Stability against breakup of charges (−1, −1, +3, −2) of masses (3, 3, 1, 1) in a plane

Four point charges move in a continuous plane, with H = Σ pᵢ²/2mᵢ + Σᵢ<ⱼ qᵢqⱼ/rᵢⱼ and ħ = 1. Particles 1 to 4 have charges −1, −1, +3, −2 and masses 3, 3, 1, 1. E is the bottom of the spectrum, at zero total momentum, with identical particles symmetric in space. Labels such as 13 name groups of particles. Is there a bound state, and by how much?

All bounds are rounded outwards (lower ones down, upper ones up), with T and the required −V rounded up. Percentages come from the printed numbers and, except the first trial function's, are rounded down.

By the HVZ theorem the continuum starts at the lowest breakup into two fragments. A trial energy proves binding only against lower bounds on those. A fragment with no attraction counts as 0, and a pair with attraction −g/r and ν = 1/mᵢ + 1/mⱼ has −2g²/ν. Triples are bounded below by a verified local energy (Barta) or by their pairs. Upper bounds come from Gaussians or from their own breakups. Rounded outwards:
13, 23: g = 3, ν = 4/3, energy −13.5
34: g = 6, ν = 2, energy −36
123: [−24.145, −24.055], at least 78% below its pair 13
134, 234: [−40.259, −40.060], at least 11% below its pair 34

The breakups, up to symmetry, are:
fragments | their charges | energy
134 + 2 | 0, −1 | [−40.259, −40.060]
12 + 34 | −2, +1 | −36
123 + 4 | +1, −2 | [−24.145, −24.055]
13 + 24 | +2, −3 | −13.5
124 + 3 | −4, +3 | 0
The lowest is 134 + 2.

A first trial function is exp(−Σ aᵢⱼrᵢⱼ²), with a₁₃ = a₂₃ = 0.49, a₃₄ = 14 and the rest zero. Its kinetic energy is Σaν ≈ (2 × 0.49 × 4/3 + 14 × 2) ≈ 29.3. Each ⟨1/r⟩ is √(2π/Ω), where Ω is the pair's resistance in a network of conductances aᵢⱼ: Ω₁₂ = 4.082, Ω₁₃ = Ω₂₃ = 2.041, Ω₁₄ = Ω₂₄ = 2.112, Ω₃₄ = 0.07143. The potential energy is 1.241 − 6 × 1.755 + 4 × 1.725 − 6 × 9.379 ≈ −58.7. The total, about −29.4, is 27% short of −40.259.

Sums of such Gaussians, symmetrized and with every aᵢⱼ locally optimized as a random search adds terms, under a growing cap on their widths, give in ball arithmetic the upper bounds U. Margins are relative, and rounded down.
Gaussians | U | margin below −40.259 | below −40.060 (no proof) | seconds
1 | −30.4 | −24.5% | −24.2% | 0.03
3 | −38.1 | −5.37% | −4.90% | 0.09
8 | −40.5 | 0.598% | 1.09% | 0.3
20 | −41.001 | 1.84% | 2.34% | 0.8
60 | −41.110 | 2.11% | 2.62% | 2.0
200 | −41.120 | 2.13% | 2.64% | 12

U first passes −40.259 with eight Gaussians. The system is bound, by at least 0.861. A separate splitting of H into triples gives E ≥ −43.47, so the binding energy is at most 3.41.

In the last trial state (⟨1/r⟩ is rounded so as to raise the energy, and ⟨r⟩ is uncertified):
pairs | qᵢqⱼ | ⟨1/r⟩ | ⟨r⟩ | ⟨r⟩ of the pair alone
12 | +1 | 3.0263 | 0.548 | –
13, 23 | −3 | 5.7858 | 0.392 | 0.222
14, 24 | +2 | 4.0893 | 0.431 | –
34 | −6 | 11.151 | 0.185 | 0.167
Its potential energy is thus V ≤ −82.237, and its kinetic energy is found to be T ≤ 4.8046/m₁ + 4.8046/m₂ + 21.692/m₃ + 16.226/m₄. For other masses the same state, best dilated, gives E ≤ −V²/(4T). That proves binding if it's below each breakup whose fragments don't have opposite charges, since a 1/r tail binds any that do. For a fragment of three or more, lighter particles keep the lower bound, and ones f times as heavy at worst multiply it by f. For example:
change | T | E ≤ | those breakups ≥ | verdict
m₁ × 0.8 | 41.522 | −40.71 | −40.26 (1 + 234) | bound
m₁ × 1.25 | 40.801 | −41.43 | −50.33 (134 + 2) | undecided
m₃ × 0.8 | 46.545 | −36.32 | −40.26 (1 + 234) | undecided
m₃ × 1.25 | 36.783 | −45.96 | −50.33 (1 + 234) | undecided
m₄ × 0.8 | 45.178 | −37.42 | −40.26 (1 + 234) | undecided
m₄ × 1.25 | 37.876 | −44.63 | −50.33 (1 + 234) | undecided
m₁ and m₂ × 0.8 | 41.922 | −40.33 | −40.26 (1 + 234) | bound
m₁ and m₂ × 1.25 | 40.481 | −41.76 | −50.33 (1 + 234) | undecided
At the original masses it's enough that −V ≥ 81.377 > √(4 × 41.122 × 40.259). The repulsions add up to at most 19.39 and can only raise thresholds, so they could all be 4.4% stronger.